47 particles with the screened vortex repulsion K₀(2r) in a periodic 2D cell

47 identical classical particles lie in a periodic cell of area 47, which is a 1 : √3 rectangle. They and their images interact by v(r) = K₀(2r). Enclose e₀, the least value of the energy per particle e.

Bounds, including those on the frustration, are rounded outwards (lower ones down, upper ones up). Gaps come from the printed bounds.

The edges are 5.209, 9.023, and the wave exp(2πik·x) with indices (n₁ n₂) has k² = q/81.406, where q = 3n₁² + n₂². Take Ewald's split v = s + w with s = ∫ exp(−τr²) exp(−1/τ) dτ/(2τ) over τ > π, and let a hat denote the Fourier transform. Then e = b + ½ Σ s(r) + ½ Σ m ŵ(k). The first sum is over a particle's partners and images, averaged over particles, and the second over k ≠ 0, with m = |Σ exp(2πik·x)|²/2209. The constant is b = [ŵ(0) − w(0)]/2 = 0.355735. Both sums are nonnegative, so e₀ ≥ 0.3557.

A Bravais lattice fits if its reciprocal basis has integer indices with determinant ±47. The best found are:
basis | q | first three r (partners) | ½ Σ s | ½ Σ m ŵ | e, at most
(5 3) (4 −7) | 84, 97 | 1.016 (2), 1.092 (2), 1.125 (2) | 0.00717 | 0.00771 | 0.37062
(5 1) (2 −9) | 76, 93 | 0.966 (2), 1.069 (2), 1.249 (2) | 0.00839 | 0.00906 | 0.37319
(3 7) (5 −4) | 76, 91 | 0.966 (2), 1.057 (2), 1.278 (2) | 0.00852 | 0.00920 | 0.37346
(5 −2) (1 9) | 79, 84 | 0.985 (2), 1.016 (2), 1.389 (2) | 0.008636 | 0.009328 | 0.37370
None of 304 numerical descents beats the first.

Following Delsarte and Yudin, move a function g(x) = Σ g_k cos(2πk·x)/47 from the first sum to the second. Both stay nonnegative if g lies below s summed over images and g_k ≥ −ŵ(k), and the bound rises by [g₀ − g(0)]/2. Linear programs find g, and Taylor bounds on boxes prove the inequality. Gaps are relative to the 0.0149 between b and the upper bound. Unused waves have g_k = 0, so their ½ Σ m ŵ is dropped, which is listed for the best trial on the same scale. The relaxed (dual) optimum can give an unused wave an impossible m ≤ −0.002, and the first with k² < 5.5 is named.
q up to | waves | lower bound | gap | dropped | violated | seconds
27 | 44 | 0.3566 | 94% | 52% | m(1 5) = −0.31 | 0.1
52 | 102 | 0.36124 | 63% | 52% | m(4 3) = −0.41 | 0.3
91 | 168 | 0.36304 | 51% | 25% | m(3 9) = −0.087 | 0.9
181 | 328 | 0.37000 | 4.2% | under 0.1% | m(7 6) = −0.027 | 0.5
273 | 502 | 0.37020 | 2.8% | under 0.1% | m(7 12) = −0.16 | 1.5
409 | 742 | 0.37021 | 2.8% | under 0.1% | m(2 20) = −0.018 | 3.4
So 0.37021 ≤ e₀ ≤ 0.37062.

Some waves of the best certificate, with m averaged over those related by symmetry (uncertified; 0 means zero within the solvers' tolerance):
indices | number | q | k | ŵ | ŵ + g_k | m, relaxed | m, trial
(0 1) | 2 | 1 | 0.111 | 0.980 | 0.985 | 0 | 0
(1 0) | 2 | 3 | 0.192 | 0.746 | 0.750 | 0 | 0
(0 2) | 2 | 4 | 0.222 | 0.659 | 0.662 | 0 | 0
(4 5) | 4 | 73 | 0.947 | 0.00693 | 0.00094 | 0 | 0
(5 0) | 2 | 75 | 0.960 | 0.00626 | 4.5×10⁻⁵ | 0 | 0
(2 8) | 4 | 76 | 0.966 | 0.00596 | 0.00071 | 0 | 0
(3 7) | 4 | 76 | 0.966 | 0.00596 | 0.00068 | 0 | 0
(5 1) | 4 | 76 | 0.966 | 0.00596 | 2.4×10⁻⁵ | 0 | 0
(5 2) | 4 | 79 | 0.985 | 0.00512 | 0 | 0.016 | 0
(0 9) | 2 | 81 | 0.998 | 0.00464 | 0 | 0.12 | 0
(1 9) | 4 | 84 | 1.016 | 0.00399 | 0 | 0.018 | 0
(4 6) | 4 | 84 | 1.016 | 0.00399 | 0 | 0.064 | 0
(5 3) | 4 | 84 | 1.016 | 0.00399 | 0 | 0.054 | 0.50
(3 8) | 4 | 91 | 1.057 | 0.00283 | 0 | 0.11 | 0
(5 4) | 4 | 91 | 1.057 | 0.00283 | 0 | 0.32 | 0
(2 9) | 4 | 93 | 1.069 | 0.00257 | 0 | 0.097 | 0
(4 7) | 4 | 97 | 1.092 | 0.00212 | 0 | 0.17 | 0.50
(0 10) | 2 | 100 | 1.108 | 0.00184 | 0 | 0.35 | 0
(5 5) | 4 | 100 | 1.108 | 0.00184 | 0 | 0.23 | 0
(1 10) | 4 | 103 | 1.125 | 0.00159 | 0 | 0.12 | 0.50
Over all waves, and from unrounded values, the trial's ½ Σ (ŵ + g_k) m is under 1% of the gap, and its pairs' s − g is the rest.

The infinite triangular crystal has e = 0.369938. This cell provably frustrates it, by between 0.00027 and 0.00069 per particle.